How small can Rn¹⁵⁺ be?

The radon ion Rn¹⁵⁺ has 71 electrons and a fixed nucleus, with H = Σᵢ(−½∇ᵢ² − 86/rᵢ) + W (continuum, nonrelativistic, atomic units), where W sums 1/rᵢⱼ over 2485 pairs. What do bounds on energies prove about ⟨Σrᵢ⟩, ⟨Σrᵢ²⟩ and ⟨Σ1/rᵢ²⟩ in an exact ground state, of energy E?

Bounds are rounded outwards (lower ones down, upper ones up), as are the two percentages that pin ⟨Σ1/rᵢ²⟩. The gap and percentages come from the printed numbers.

The Hartree–Fock determinant [Xe] 4f¹⁴ 5d³ ⁴F gives E ≤ −21795. So for an observable A and any number t, a lower bound L on H + tA gives, in the ground state, t⟨A⟩ ≥ L − E ≥ L + 21795. Smearing the 71 electrons to Gaussians of width s lowers their repulsion, and their difference from a screening charge (charges q shaped like exp(−r²/a²)) has a positive Coulomb energy. Dropping that square gives Onsager's inequality W ≥ Σᵢu(rᵢ) − D, with u(r) = maxₛ[Σq erf(r/√(a² + s²))/r − 1/(√(2π)s)] and D = ΣΣqq′/√(π(a² + a′²)). That leaves independent electrons, whose lowest levels we add up. At t = 0, (q, a) = (3.5, 0.024), (13.9, 0.086), (31.5, 0.26), (21.7, 0.6) gives D ≤ 7714.65 (the unrounded sum of self-energies near 204, 896, 1523, 313 and cross terms near 615, 476, 143, 1804, 562, 1180). At a few radii, with one term for each Gaussian and the smeared electron's self-energy last, adding the terms as rounded:

r | best s | u(r) | screened charge 86 − ru
0.01 | 0.013 | 138 + 180 + 136 + 41 − 31 = 464 | 81.4
0.03 | 0.017 | 99 + 172 + 136 + 41 − 23 = 425 | 73.3
0.1 | 0.037 | 35.0 + 120.8 + 129.1 + 40.4 − 10.8 = 314.5 | 54.6
0.3 | 0.086 | 11.7 + 46.3 + 92.3 + 37.3 − 4.6 = 183.0 | 31.1
1 | 0.33 | 3.50 + 13.90 + 31.48 + 20.86 − 1.21 = 68.53 | 17.5

Lower bounds on the filled levels of −½∇² − 86/r + u are 1s² −3248.29, 2s² −568.72, 2p⁶ −551.03, 3s² −149.37, 3p⁶ −140.46, 3d¹⁰ −123.37, 4s² −44.51, 4p⁶ −40.41, 4d¹⁰ −32.67, 4f¹⁴ −22.01, 5s² −17.00, 5p⁶ −15.38, 5d³ −12.48, so E ≥ −14445.44 − 7714.65 ≥ −22161. That gap, 366 or 1.7% of the upper bound's size, gets divided by t, so t can't be small, while a large t distorts the atom.

The virial theorem puts the kinetic energy at T ≤ 22161. Hardy's inequality gives ⟨Σ1/rᵢ²⟩ ≤ 8T ≤ 177288. Filling oscillator shells, 2 × 1.5 + 6 × 2.5 + 12 × 3.5 + 20 × 4.5 + 30 × 5.5 + 1 × 6.5 = 321.5, gives ⟨Σrᵢ²⟩ ≥ 321.5²/2T ≥ 2.3. Filling hydrogenic ones gives ⟨Σ1/rᵢ⟩ ≤ 2√((2/2 + 8/8 + 18/18 + 32/32 + 11/50)T) ≤ 612, so ⟨Σrᵢ⟩ ≥ 71²/612 ≥ 8.2. Adding tA to the one-electron potential, and refitting the screening, gives, around the best t:

A | t | L | ⟨A⟩
Σ1/rᵢ² | −0.015 | −22790 | ≤ 66334
Σ1/rᵢ² | −0.03 | −23517 | ≤ 57400
Σ1/rᵢ² | −0.07 | −26260 | ≤ 63786
Σ1/rᵢ² | 0.03 | −21111 | ≥ 22800
Σ1/rᵢ² | 0.07 | −20006 | ≥ 25557
Σ1/rᵢ² | 0.15 | −18376 | ≥ 22793
Σrᵢ | 70 | −20598 | ≥ 17.1
Σrᵢ | 150 | −19021 | ≥ 18.4
Σrᵢ | 300 | −16392 | ≥ 18.0
Σrᵢ² | 100 | −21173 | ≥ 6.2
Σrᵢ² | 200 | −20438 | ≥ 6.7
Σrᵢ² | 500 | −18829 | ≥ 5.9

With the term 200r², (q, a) = (1.8, 0.017), (5.8, 0.049), (16, 0.12), (47.3, 0.31) gives D ≤ 9248.04 and, per electron, the lower bounds 1s² −3207.77, 2s² −532.03, 2p⁶ −513.94, 3s² −114.07, 3p⁶ −105.19, 3d¹⁰ −88.18, 4s² 1.10, 4p⁶ 4.98, 4d¹⁰ 11.89, 4f¹⁴ 19.94, 5s² 60.67, 5p⁶ 62.41, 5g³ 62.84, so H + tA ≥ −11189.86 − 9248.04 ≥ −20438. Hence ⟨Σrᵢ²⟩ ≥ (−20438 + 21795)/200 ≥ 6.7. Compared with t = 0, this filling has 3 more in 5g, with 3 fewer in 5d.

With the term 150r, (q, a) = (2.6, 0.02), (10.1, 0.067), (24.5, 0.18), (33.7, 0.36) gives D ≤ 9243.32 and, per electron, the lower bounds 1s² −3201.84, 2s² −520.25, 2p⁶ −503.24, 3s² −94.27, 3p⁶ −86.02, 3d¹⁰ −70.47, 4s² 25.21, 4p⁶ 28.96, 4d¹⁰ 35.72, 4f¹⁴ 43.90, 5s² 79.48, 5p⁶ 81.30, 5d³ 84.23, so H + tA ≥ −9777.55 − 9243.32 ≥ −19021. Hence ⟨Σrᵢ⟩ ≥ (−19021 + 21795)/150 ≥ 18.4.

The term −0.03/r² lowers the effective l of s states to √(¼ − 0.06) − ½ = −0.064. Then (q, a) = (3.2, 0.021), (13, 0.08), (29.8, 0.24), (24.6, 0.57) gives D ≤ 7799.25 and, per electron, the lower bounds 1s² −3758.63, 2s² −621.73, 2p⁶ −564.60, 3s² −160.99, 3p⁶ −143.10, 3d¹⁰ −124.29, 4s² −47.61, 4p⁶ −41.12, 4d¹⁰ −32.91, 4f¹⁴ −22.03, 5s² −17.78, 5p⁶ −15.50, 5d³ −12.49, so H + tA ≥ −15717.29 − 7799.25 ≥ −23517. Hence ⟨Σ1/rᵢ²⟩ ≤ (−23517 + 21795)/(−0.03) ≤ 57400.

For comparison, per electron in the determinant's (not canonical) orbitals:

subshell | ⟨1/r²⟩ | ⟨r⟩ | ⟨r²⟩
1s | 14634 | 0.0176 | 0.000413
2s | 1651 | 0.0738 | 0.00637
2p | 552 | 0.0623 | 0.00469
3s | 382 | 0.185 | 0.0388
3p | 128 | 0.175 | 0.0355
3d | 74.8 | 0.152 | 0.0271
4s | 101 | 0.398 | 0.178
4p | 33.5 | 0.399 | 0.180
4d | 18.6 | 0.399 | 0.183
4f | 11.1 | 0.394 | 0.181
5s | 25.9 | 0.821 | 0.748
5p | 8.49 | 0.854 | 0.812
5d | 4.40 | 0.930 | 0.969
sum over all 71 | 39022 | 25.7 | 15.7

So ⟨Σ1/rᵢ²⟩, of which 1s supplies 75%, is pinned between 65% and 148% of the determinant's value. The bound on ⟨Σrᵢ⟩ reaches 72% (from T alone, 32%), and that on ⟨Σrᵢ²⟩, of which 5p supplies 31%, reaches 43% (from T alone, 15%). Neither gets an upper bound, since for t < 0 the energy is unbounded below.